Free energy of the spin-½ compass–Heisenberg model on the square lattice with two types of bond at T = 8

The infinite square lattice has a site at each integer (x,y). Sites that differ by (1,0) share a bond of type 1, and those that differ by (0,1) share a bond of type 2. Each site has Pauli matrices X, Y, Z, and H is the sum of 3 XᵢXⱼ + YᵢYⱼ + ZᵢZⱼ over bonds of type 1 and XᵢXⱼ + 3 YᵢYⱼ + ZᵢZⱼ over bonds of type 2. Bound f = −T ln tr e^(−H/T) per site.

Bounds are rounded outwards (lower ones down, upper ones up). Gaps and their scale Δ come from the printed numbers, and Δ is rounded up.

Cover the lattice with copies of a tile of N sites. The product of their Gibbs states gives Nf ≤ −T ln tr e^(−H_tile/T) + ⟨cut bonds⟩ (Gibbs–Bogoliubov). For a lower bound, put bonds related by H's symmetries in one class, and divide each coupling in the tile by the share of its class that the tiles keep. H is then the mean of that tiling's symmetric images, and as f is concave in H, Nf is at least the scaled tile's free energy.

The tile 1 = (0,0), 2 = (0,1), repeated by (1,0) and (0,2), has these levels.
even number of ↓: on ↑↑, ↓↓, [1, −2; −2, 1] gives −1, 3
odd number of ↓: on ↑↓, ↓↑, [−1, 4; 4, −1] gives −5, 3
The trace is e^(5/8) + e^(1/8) + 2e^(−3/8) ≈ 4.376, and the cut bonds average zero, so f ≤ −5.9045. Scaling 1–2 by 4 makes the trace e^(5/2) + e^(1/2) + 2e^(−3/2) ≈ 14.2775, so f ≥ −10.6348.

The tile 1 = (0,−1), 2 = (0,0), 3 = (0,1), repeated by (1,0) and (0,3), has these levels.
even number of ↓: on ↑↑↑, ↑↓↓, ↓↑↓, ↓↓↑, [2, −2, 0, −2; −2, 0, 4, 0; 0, 4, −2, 4; −2, 0, 4, 0] gives −3 − √17, 0, −3 + √17, 6
odd number of ↓: on ↑↑↓, ↑↓↑, ↓↑↑, ↓↓↓, [0, 4, 0, −2; 4, −2, 4, 0; 0, 4, 0, −2; −2, 0, −2, 2] gives −3 − √17, 0, −3 + √17, 6
The trace is 2e^(0.89039) + 2 + 2e^(−0.1404) + 2e^(−3/4) ≈ 9.555, so f ≤ −6.0188. Scaling 1–2, 2–3 by 3 makes the trace 2e^(2.67116) + 2 + 2e^(−0.4212) + 2e^(−9/4) ≈ 32.437, so f ≥ −9.2782.

The tile 1 = (0,−1), 2 = (1,−1), 3 = (0,0), 4 = (1,0), repeated by (2,0) and (0,2), has these levels.
even number of ↓: −2 − 2√33, −4 (×2), 0 (×2), 4, 8, −2 + 2√33
odd number of ↓: −8 (×2), −4 (×2), 4 (×2), 8 (×2)
The trace is e^(1.68614) + 2e^(1) + 4e^(1/2) + 2 + 3e^(−1/2) + 3e^(−1) + e^(−1.1861) ≈ 22.6587, so f ≤ −6.2410. Scaling 1–2, 1–3, 2–4, 3–4 by 2 makes the trace e^(3.3723) + 2e^(2) + 4e^(1) + 2 + 3e^(−1) + 3e^(−2) + e^(−2.37) ≈ 58.40, so f ≥ −8.1347.

These are the bounds from the most compact tiles found, with times that leave out that search.
N | bonds kept | f ≥ | f ≤ | time
2 | 1 of 4 | −10.6348 | −5.9045 | <0.01 s
3 | 2 of 6 | −9.2782 | −6.0188 | <0.01 s
4 | 4 of 8 | −8.1347 | −6.2410 | <0.01 s
6 | 7 of 12 | −7.7727 | −6.3493 | <0.01 s
8 | 10 of 16 | −7.6333 | −6.4035 | 0.04 s
9 | 12 of 18 | −7.5025 | −6.4558 | 0.1 s

Now order the sites by y, then x. Give each a shield, a few earlier sites, and let h be its bonds to earlier sites. By strong subadditivity, f is at least the mean over sites of ⟨h⟩ − T[S(site and shield) − S(shield)]. Each term alone is at least −T ln λmax(R), where R is e^(−h/T) traced over the site.
(0,0) has the earlier neighbours (−1,0), (0,−1), and R has eigenvalues 2.116, 2.425 (×2), 2.568. Its shield then grows by (1,−1), (2,−1), (3,−1), (−2,0).
So −8 ln(2.568) gives f ≥ −7.55. The Markov entropy decomposition instead minimizes that mean over density matrices that agree wherever their images under H's symmetries overlap, with shields grown to k sites. Its gap to the best tiling's f ≤ −6.4558 is given relative to Δ = 1.40, the most that the best lower bound lets f lie below −T ln 2.
k | unknown averages | f ≥ | gap/Δ | time
2 | 5 | −7.2134 | 54% | 0.04 s
3 | 23 | −6.9808 | 38% | 0.04 s
4 | 107 | −6.9631 | 36% | 0.1 s
5 | 473 | −6.9582 | 36% | 2 s
6 | 1589 | −6.9432 | 35% | 100 s

These are some uncertified averages in the density matrices that attain those bounds, with a dash where none of them holds the sites.
average | k = 2 | k = 3 | k = 6
⟨XX⟩ on (0,0), (1,0) | −0.377 | −0.356 | −0.347
⟨YY⟩ on (0,0), (1,0) | −0.325 | −0.216 | −0.184
⟨ZZ⟩ on (0,0), (1,0) | −0.181 | −0.160 | −0.151
⟨XX⟩ on (0,0), (1,−1) | 0.465 | 0.152 | 0.095
⟨XX⟩ on (−1,0), (1,−1) | – | −0.297 | −0.070

For comparison, the high-temperature series −T ln 2 − 11T⁻¹ − 6T⁻² + (151/2)T⁻³ is no bound. It is set beside the bounds on f here.
T | k = 4 ≥ | tiles ≤ | series
32 | −22.530 | −22.412 | −22.528
16 | −11.795 | −11.555 | −11.783
8 | −6.964 | −6.455 | −6.866
4 | −5.475 | −4.410 | −4.718
2 | −5.522 | −3.848 | 1.051